Magnetization steps of spins 1 on a ring of 17

All 17 sites have spin s = 1. H = Σ J Sᵢ·Sⱼ over 17 bonds:
J = 1 on the path 1–2–…–17, 1–17
Bound the lowest energy E(S) of each total spin. With M the total Sᶻ, which M are provably the ground state's in H − hM?

Bounds on E(S) are rounded outwards (lower ones down, upper ones up), and the largest ε is rounded up. Gaps, steps and percentages come from the printed numbers.

The polarized state has E(17) = 17×1 = 17. A magnon Σ uᵢS⁻ᵢ lowers this by ε if εuᵢ = Σⱼ J sⱼ(uᵢ − uⱼ). Here Σⱼ J sⱼ is 2 on every site, which leads to ε(ε⁸ − 17ε⁷ + 119ε⁶ − 442ε⁵ + 935ε⁴ − 1122ε³ + 714ε² − 204ε + 17)² = 0. The largest ε is just under 3.966 (2-fold). With each spin split into 2s spins 1/2, magnons are bosons whose hard cores and SᶻSᶻ repulsion (J > 0) only raise the energy, so E(17 − k) ≥ 17 − 3.966k, and ε is the saturation field.

For S = 5, split H − 2M into solvable pieces and their symmetry images, whose minima add up to a lower bound. S(A) sums the spins on the sites A, and a ⊗ b → c gives the sizes of two spins and of their sum. M′ is a piece's own M:
  S₁·S₂ − M′ is least at 1 ⊗ 1 → 0: −2 − 1×0 = −2 [17 images]
The pieces' fields total 2×1 = 2 on every site. The sum is −17×2 = −34, so at M = S, E(S) ≥ −34 + 2S.

A moment bound minimizes ⟨H⟩ requiring only ⟨O†O⟩ ≥ 0 for spin polynomials O of a given degree (at degree 3, scalars and vectors on connected sites), and that S² acts as S(S+1) in the moments used. From degree 2 it also uses two facts about a sector's lowest state: ⟨[H, Sᵢ·Sⱼ×Sₖ]⟩ = 0, and ⟨[O, [H, O]]⟩ ≥ 0 for O = Σ c Sᵢ·Sⱼ. At S = 5 the sizes are 8 (<0.1 s), 332 (0.5 s) and 468 (0.8 s) moments. Certified bounds on E(S), with the pieces retuned for each S:
S | multiplets | magnons ≥ | pieces ≥ | degree 1 ≥ | degree 2 ≥ | degree 3 ≥ | trial ≤
16 | 16 | 13.034 | 13.000 | −1.694 | 12.627 | 12.977 | 13.035
15 | 136 | 9.068 | 9.000 | −5.427 | 8.490 | 8.978 | 9.136
14 | 799 | 5.102 | 5.000 | −8.926 | 4.589 | 5.082 | 5.367
13 | 3604 | 1.136 | 1.000 | −12.192 | 0.927 | 1.411 | 1.781
12 | 13,192 | −2.830 | −3.000 | −15.225 | −2.497 | −2.023 | −1.585
11 | 40,528 | −6.796 | −7.000 | −18.024 | −5.683 | −5.211 | −4.718
10 | 106,828 | −10.762 | −11.000 | −20.591 | −8.627 | −8.162 | −7.621
9 | 245,242 | −14.728 | −15.000 | −22.923 | −11.330 | −10.880 | −10.299
8 | 495,312 | −18.694 | −18.000 | −25.023 | −13.788 | −13.364 | −12.755
7 | 885,768 | −22.660 | −20.000 | −26.889 | −16.000 | −15.609 | −14.985
6 | 1,406,886 | −26.626 | −22.000 | −28.522 | −17.962 | −17.611 | −16.982
5 | 1,983,696 | −30.592 | −24.000 | −29.922 | −19.671 | −19.364 | −18.738
4 | 2,469,624 | −34.558 | −25.500 | −31.089 | −21.120 | −20.858 | −20.243
3 | 2,677,704 | −38.524 | −25.500 | −32.022 | −22.296 | −22.078 | −21.489
2 | 2,448,816 | −42.490 | −25.500 | −32.722 | −23.178 | −23.002 | −22.475
1 | 1,730,787 | −46.456 | −25.500 | −33.188 | −23.744 | −23.606 | −23.220
0 | 625,992 | −50.422 | −25.500 | −33.422 | −24.001 | −23.879 | −23.804

Relative to the spectrum's width, about 17 + 23.804 = 40.804, the worst gaps to the trial energies are 65% for magnons (at S = 0), 13% for pieces (at S = 5), 36% for degree 1 (at S = 16), 2.5% for degree 2 (at S = 8) and 1.5% for degree 3 (at S = 6).

M = S is lowest wherever its trial energy − hS is below the lower bound − hS′ of every other spin S′. That proves these steps below saturation:
  M = 0 between h = 0 and −23.606 + 23.804 = 0.198
This, at M = 0, spans 5.0% of the saturation field. The table leaves M = 1, 2, 3, 4, 5, 6, 7, 8, 9, 10, 11, 12, 13, 14, 15 and 16 undecided.